Bounds without integrals for a well between two plateaus

(a) A particle on the line has H = −d²/dx² + V with V = 4 tanh⁴x + 9 tanh²x − (1/4) tanh x (ħ²/2m = 1). E₀ is its lowest energy. Enclose E₀ between the extremes of local energies.
(b) As in (a), with V = 4 tanh⁴x + 9 tanh²x − tanh x.
(c) As in (a), with V = 4 tanh⁴x + 9 tanh²x − 2 tanh x.

Bounds are rounded outwards (lower ones down, upper ones up). Gaps and percentages come from the rounded numbers as printed.

(a) Put t = tanh x ∈ (−1, 1), so that t′ = 1 − t² and V = 4t⁴ + 9t² − t/4, which tends to 53/4 on the left and 51/4 on the right.

The positive function φ = exp(−∫W dx) has the local energy U = Hφ/φ = V + W′ − W². Barta's inequality gives E₀ ≥ inf U. If φ has finite energy, its energy is an average of U, so E₀ ≤ sup U too.

With W = bt³ + at, U = −b²t⁶ + (−2ab − 3b + 4)t⁴ + (−a² − a + 3b + 9)t² − t/4 + a, and inf U is largest near a = 2.71 and b = 0.467. For W = 7t³/16 + 43t/16,
  W′ = −21t⁴/16 − 11t²/8 + 43/16 and W² = 49t⁶/256 + 301t⁴/128 + 1849t²/256
  U = −49t⁶/256 + 43t⁴/128 + 103t²/256 − t/4 + 43/16
  U − 66/25 = (25/76)(t − 19/50)² + (49/256)t⁴(t + 1)(1 − t) + 37t⁴/256 + 357t²/4864 ≥ 0
so E₀ ≥ 66/25 = 2.64.

The same form can make sup U small instead. For W = 5t³/12 + 17t/6,
  W′ = −5t⁴/4 − 19t²/12 + 17/6 and W² = 25t⁶/144 + 85t⁴/36 + 289t²/36
  U = −25t⁶/144 + 7t⁴/18 − 11t²/18 − t/4 + 17/6
  23/8 − U = 25t⁶/144 − 7t⁴/18 + 11t²/18 + t/4 + 1/24 = (3/8)(t + 1/3)² + t²(t + 1)(1 − t)[(25/144)(t + 1)(1 − t) + 1/24] + t²/48 ≥ 0
so E₀ ≤ 23/8 = 2.875. Here W runs from −13/4 to 13/4, so φ decays at both ends.

So 2.640 ≤ E₀ ≤ 2.875, a gap of 8.5% of the zero-point energy (2.76). Numerically (uncertified) E₀ ≈ 2.7578. On the same scale the lower bound misses it by 4.3%, and the upper by 4.2%.

(b) Put t = tanh x ∈ (−1, 1), so that t′ = 1 − t² and V = 4t⁴ + 9t² − t, which tends to 14 on the left and 12 on the right.

With W = bt + a, U = 4t⁴ + (−b² − b + 9)t² − (2ab + 1)t + b − a², and inf U is largest near a = −0.182 and b = 2.74. For W = 11t/4 − 3/16,
  W′ = 11/4 − 11t²/4 and W² = 121t²/16 − 33t/32 + 9/256
  U = 4t⁴ − 21t²/16 + t/32 + 695/256
  U − 31/12 = 4t⁴ − 21t²/16 + t/32 + 101/768 = 4(t² − 1/6)² + (1/48)(t + 3/4)² + 5/576 ≥ 0
so E₀ ≥ 31/12 > 2.58.

The same form can make sup U small instead. For W = 19t/6 − 1/6,
  W′ = 19/6 − 19t²/6 and W² = 361t²/36 − 19t/18 + 1/36
  U = 4t⁴ − 151t²/36 + t/18 + 113/36
  19/6 − U = −4t⁴ + 151t²/36 − t/18 + 1/36 = (1/36)(t − 1)² + 4t²(t + 1)(1 − t) + t²/6 ≥ 0
so E₀ ≤ 19/6 < 3.17. Here W runs from −10/3 to 3, so φ decays at both ends.

So 2.58 ≤ E₀ ≤ 3.17, a gap of 21% of the zero-point energy (2.76). Numerically (uncertified) E₀ ≈ 2.730. On the same scale the lower bound misses it by 5.4%, and the upper by 16%.

(c) Put t = tanh x ∈ (−1, 1), so that t′ = 1 − t² and V = 4t⁴ + 9t² − 2t, which tends to 15 on the left and 11 on the right.

With W = bt + a, U = 4t⁴ + (−b² − b + 9)t² − (2ab + 2)t + b − a², and inf U is largest near a = −0.363 and b = 2.76. For W = 43t/16 − 3/8,
  W′ = 43/16 − 43t²/16 and W² = 1849t²/256 − 129t/64 + 9/64
  U = 4t⁴ − 233t²/256 + t/64 + 163/64
  U − 99/40 = 4t⁴ − 233t²/256 + t/64 + 23/320 = 4(t² − 1/8)² + (23/256)(t + 2/23)² + 1/115 ≥ 0
so E₀ ≥ 99/40 > 2.47.

The same form can make sup U small instead. For W = 19t/6 − 1/3,
  W′ = 19/6 − 19t²/6 and W² = 361t²/36 − 19t/9 + 1/9
  U = 4t⁴ − 151t²/36 + t/9 + 55/18
  37/12 − U = −4t⁴ + 151t²/36 − t/9 + 1/36 = (1/9)(t − 1/2)² + 4t²(t + 1)(1 − t) + t²/12 ≥ 0
so E₀ ≤ 37/12 < 3.09. Here W runs from −7/2 to 17/6, so φ decays at both ends.

So 2.47 ≤ E₀ ≤ 3.09, a gap of 23% of the zero-point energy (2.75). Numerically (uncertified) E₀ ≈ 2.643. On the same scale the lower bound misses it by 6.3%, and the upper by 16%.